Contact forces on a line: energy bounds for ABCD with masses 6 : 2 : 2 : 3

Particles on a continuous line, at zero total momentum, have H = Σpᵢ²/2mᵢ − Σgᵢⱼ δ(xᵢ − xⱼ), with ħ = 1, masses m_A = 6, m_B = 2, m_C = 2 and m_D = 3, and couplings g_AB = 2, g_AC = 2, g_AD = 3, g_BC = 4, g_BD = −1 and g_CD = 2. Bound the bottom E of the spectrum of ABCD, and test its stability.

Bounds given as decimals are rounded outwards (lower ones down, upper ones up), and decimal values of ε down. Percentages come from the printed numbers.

Pairs. If the kinetic energy is shared out as Σaᵢⱼpᵢⱼ², with pᵢⱼ conjugate to xᵢ − xⱼ, each attractive pair contributes at least −g²/4a. With μ the reduced mass, the naive a = 1/(6μ) drops the pairs' overall motion, and Hall and Post's a = (mᵢ + mⱼ)/(2μΣm) does not. Their optimized version also mixes spectators' momenta into each pᵢⱼ (particles are numbered alphabetically). Percentages are gaps to the best upper bound, relative to its size.
The attractive pairs AB, AC, AD, BC and CD get a = (1/9, 1/9, 1/12, 1/6, 5/36) and E ≥ −9 − 9 − 27 − 24 − 36/5 = −381/5 (138%), or a = (8/39, 8/39, 9/52, 2/13, 25/156) and E ≥ −39/8 − 39/8 − 13 − 26 − 156/25 ≥ −54.99 (72%). With p₁₂ = (p₁ − p₂)/2 + (11/94)p₃ + (15/47)p₄, p₁₃ = (p₁ − p₃)/2 + (5/82)p₂ + (10/41)p₄, p₁₄ = (p₁ − p₄)/2 + (7/31)p₂ + (5/31)p₃, p₂₃ = (p₂ − p₃)/2 − (3/52)p₁ − (5/52)p₄ and p₃₄ = (p₃ − p₄)/2 − (5/51)p₁ + (3/34)p₂, the shares can be a = (0.17185, 0.15124, 0.20513, 0.35589, 0.17817), rounded down, and E ≥ −40.26 (26%).

Orderings. Cut space into the orderings of the particles, and split each contact's g into shares y and y′ for the two orderings that meet there. In one ordering, give the particles numbers u that step up by y from left to right. Completing the squares |∂ᵢΨ + 2mᵢuᵢΨ|², with Σmu shifted to 0, absorbs those shares and leaves the energy ε = −2[Σmu² − (Σmu)²/Σm], so E ≥ min ε. One choice is y = g/2. Another is Barta's, 2mᵢuᵢ = −∂ᵢ ln ψ for ψ = exp(−Σκᵢⱼ|xᵢ − xⱼ|) with κ = μg, and then ε is ψ's local energy. Mirror images are counted together.
Here κ = 3 (AB), 3 (AC), 6 (AD), 4 (BC), −6/5 (BD) and 12/5 (CD).
ordering | ε for y = g/2 | 2mu from ψ | its ε
ABCD | −968/13 | −12, 1/5, 23/5, 36/5 | −1297/50
ABDC | −8 | −12, 1/5, 12/5, 47/5 | −1753/50
ACBD | −527/13 | −12, −17/5, 41/5, 36/5 | −2017/50
ACDB | −239/13 | −12, −17/5, 48/5, 29/5 | −1933/50
ADBC | −383/13 | −12, 24/5, −11/5, 47/5 | −1957/50
ADCB | −869/13 | −12, 24/5, 7/5, 29/5 | −1237/50
BACD | −344/13 | −29/5, −6, 23/5, 36/5 | −1267/50
BADC | −440/13 | −29/5, −6, 12/5, 47/5 | −1723/50
BCAD | −671/13 | −29/5, −7/5, 0, 36/5 | −877/50
BDAC | −239/13 | −29/5, −48/5, 6, 47/5 | −2443/50
CABD | −119/13 | −47/5, −6, 41/5, 36/5 | −2527/50
CBAD | −671/13 | −47/5, 11/5, 0, 36/5 | −1597/50
Halving is limited by ABCD, where u = (0, 1, 3, 4) and E ≥ −2[68 − 20²/13] = −968/13 (133%). Barta's choice is limited by CABD, and gives E ≥ −2527/50 (58%).

Best shares. Maximizing min ε, with y + y′ ≥ g at each contact, is a convex problem, whose solution is rounded here. The last column compares its multipliers with the orderings' probabilities in the best one-term trial state, each rounded so that they add up to 1.
ordering | y | ε | probability
ABCD | 0.75, 1.62, 0.08 | −32.32 | 0.053 / 0.058
ABDC | 1.14, 0.17, 1.92 | −32.53 | 0.050 / 0.053
ACBD | 0.45, 2.38, −0.85 | −32.33 | 0.054 / 0.047
ACDB | 0.53, 1.92, −0.15 | −32.26 | 0.063 / 0.057
ADBC | 1.68, −1.17, 2.55 | −32.61 | 0.081 / 0.076
ADCB | 1.55, 0.08, 1.45 | −32.54 | 0.086 / 0.101
BACD | 1.25, 1.46, 0.54 | −32.44 | 0.096 / 0.106
BADC | 0.86, 1.22, 1.46 | −32.42 | 0.102 / 0.096
BCAD | 1.63, 0.54, 1.45 | −32.45 | 0.122 / 0.151
BDAC | −0.26, 1.78, 1.47 | −32.35 | 0.101 / 0.077
CABD | 1.55, 2.03, −0.74 | −32.49 | 0.081 / 0.064
CBAD | 2.37, −0.03, 1.32 | −32.30 | 0.111 / 0.114
So E ≥ −32.61, and with six decimals in y, E ≥ −32.42 (1.4%, 0.1 s).

Upper bounds. The state exp(−Σ c × gap between neighbours) is continuous if each rate c depends only on the two groups that the gap separates, and an ordering then has weight Π1/c, as does its mirror image.
Barta's ψ has c = 12 (A|BCD), 29/5 (B|ACD), 47/5 (C|ABD), 36/5 (D|ABC), 59/5 (AB|CD), 77/5 (AC|BD) and 36/5 (AD|BC), and the weighted mean of its ε gives E ≤ −31.04. Rates (12, 6.6, 8.8, 8, 12, 15, 8.4) give −31.67, and a sum of six such terms gives −31.97 (4.9 s).

Result. The same method bounds the fragments, whose energies are the break-up thresholds. For the whole cluster, −32.42 ≤ E ≤ −31.97. The thresholds obey E(ABC) ≥ −18.51, E(ACD) ≥ −18.23, E(BC) + E(AD) ≥ −17.00 and E(ABD) ≥ −10.59, and the rest are no lower than the last, so ABCD is stable by at least 13.